Two strictly correlated electrons in a dome-shaped cloud with a dome-shaped core

In continuous three-dimensional space, two electrons have a density ρ that is the sum of a part ∝ (1 − r²/4)^(3/2) for r < 2, holding 0.25, and a part ∝ (1 − r²/36)³ for r < 6, holding 1.75. Pairs at distance d repel with w = 1/d. V is the least mean repulsion of any plan, a joint distribution of the two positions with density ρ.

Bounds on the repulsion are rounded outwards (lower ones down, upper ones up). Gaps come from the printed numbers.

The distance is at most r₁ + r₂, with equality on opposite sides of the centre. Its mean is therefore at most ∫rρ ≈ 0.25·1.164 + 1.75·(189/64) ≈ 5.459, and as w is falling and convex, V ≥ w(∫rρ) ≥ 0.183. Placing the second electron at −r₁ gives V ≤ ∫ρ/(4r) ≤ 0.244. Convexity also makes it best to match small radii with large ones, since swapping partners brings two distances closer together whenever one pair has both larger radii. With N(r) the mean number within r, the optimal plan has N(r₁) = t and N(r₂) = 2 − t, for t uniform in (0, 1). The two radii meet at r = 2.76.

To bound its energy, cut t into K equal slices. Since w is convex, a pair's mean repulsion in a slice is at least w at its mean distance (Jensen), and at most the chord of w there, drawn across all distances that the positions' ranges allow (w at the least, if they are unbounded). For K = 5, with the chords from unrounded radii:
t | inner radius | outer radius | mean distance | repulsion ≥ | ≤
0 to 0.2 | 0 to 1.17 | 4.27 to 6.00 | 0.8511 + 4.674 | 0.1809 | 0.1933
0.2 to 0.4 | 1.17 to 1.59 | 3.80 to 4.27 | 1.38 + 4.02 | 0.1851 | 0.1865
0.4 to 0.6 | 1.59 to 2.01 | 3.42 to 3.80 | 1.791 + 3.606 | 0.1852 | 0.1863
0.6 to 0.8 | 2.01 to 2.41 | 3.09 to 3.42 | 2.213 + 3.254 | 0.1829 | 0.1838
0.8 to 1 | 2.41 to 2.76 | 2.76 to 3.09 | 2.583 + 2.921 | 0.1816 | 0.1824

Averaging over the slices, with the last upper bound standing for V in gap/V:
K | V ≥ | V ≤ | gap/V | time
1 | 0.183 | 0.251 | 37% | <0.01 s
2 | 0.1831 | 0.2000 | 9.2% | <0.01 s
5 | 0.18314 | 0.18646 | 1.8% | <0.01 s
20 | 0.183207 | 0.183508 | 0.16% | 0.03 s
100 | 0.1832088 | 0.1832295 | 0.011% | 0.1 s
500 | 0.18320893 | 0.18321048 | 0.00085% | 0.6 s

The dual certificate is the Kantorovich potential u, with u′(r) = w′(r + f), where f is the partner's radius, and u(∞) = 0. Then u(r₁) + u(r₂) − w(d) is greatest on the plan, where it equals 0.363, so V = ∫ρu − 0.363. Uncertified values:
r | N(r) | f | w(r + f) | u(r) | u(f)
0.4 | 0.010 | 5.28 | 0.176 | 0.351 | 0.188
0.7 | 0.050 | 4.87 | 0.180 | 0.341 | 0.201
1 | 0.134 | 4.47 | 0.183 | 0.331 | 0.214
1.4 | 0.307 | 4.00 | 0.185 | 0.318 | 0.230
1.7 | 0.457 | 3.68 | 0.186 | 0.307 | 0.241
2 | 0.597 | 3.43 | 0.184 | 0.297 | 0.250
2.3 | 0.743 | 3.18 | 0.182 | 0.287 | 0.258
2.6 | 0.909 | 2.907 | 0.182 | 0.277 | 0.267
2.8 | 1.027 | 2.71 | 0.181 | 0.271 | 0.274
3.3 | 1.327 | 2.16 | 0.183 | 0.254 | 0.292
3.8 | 1.602 | 1.58 | 0.186 | 0.237 | 0.311
4.4 | 1.844 | 1.06 | 0.183 | 0.216 | 0.329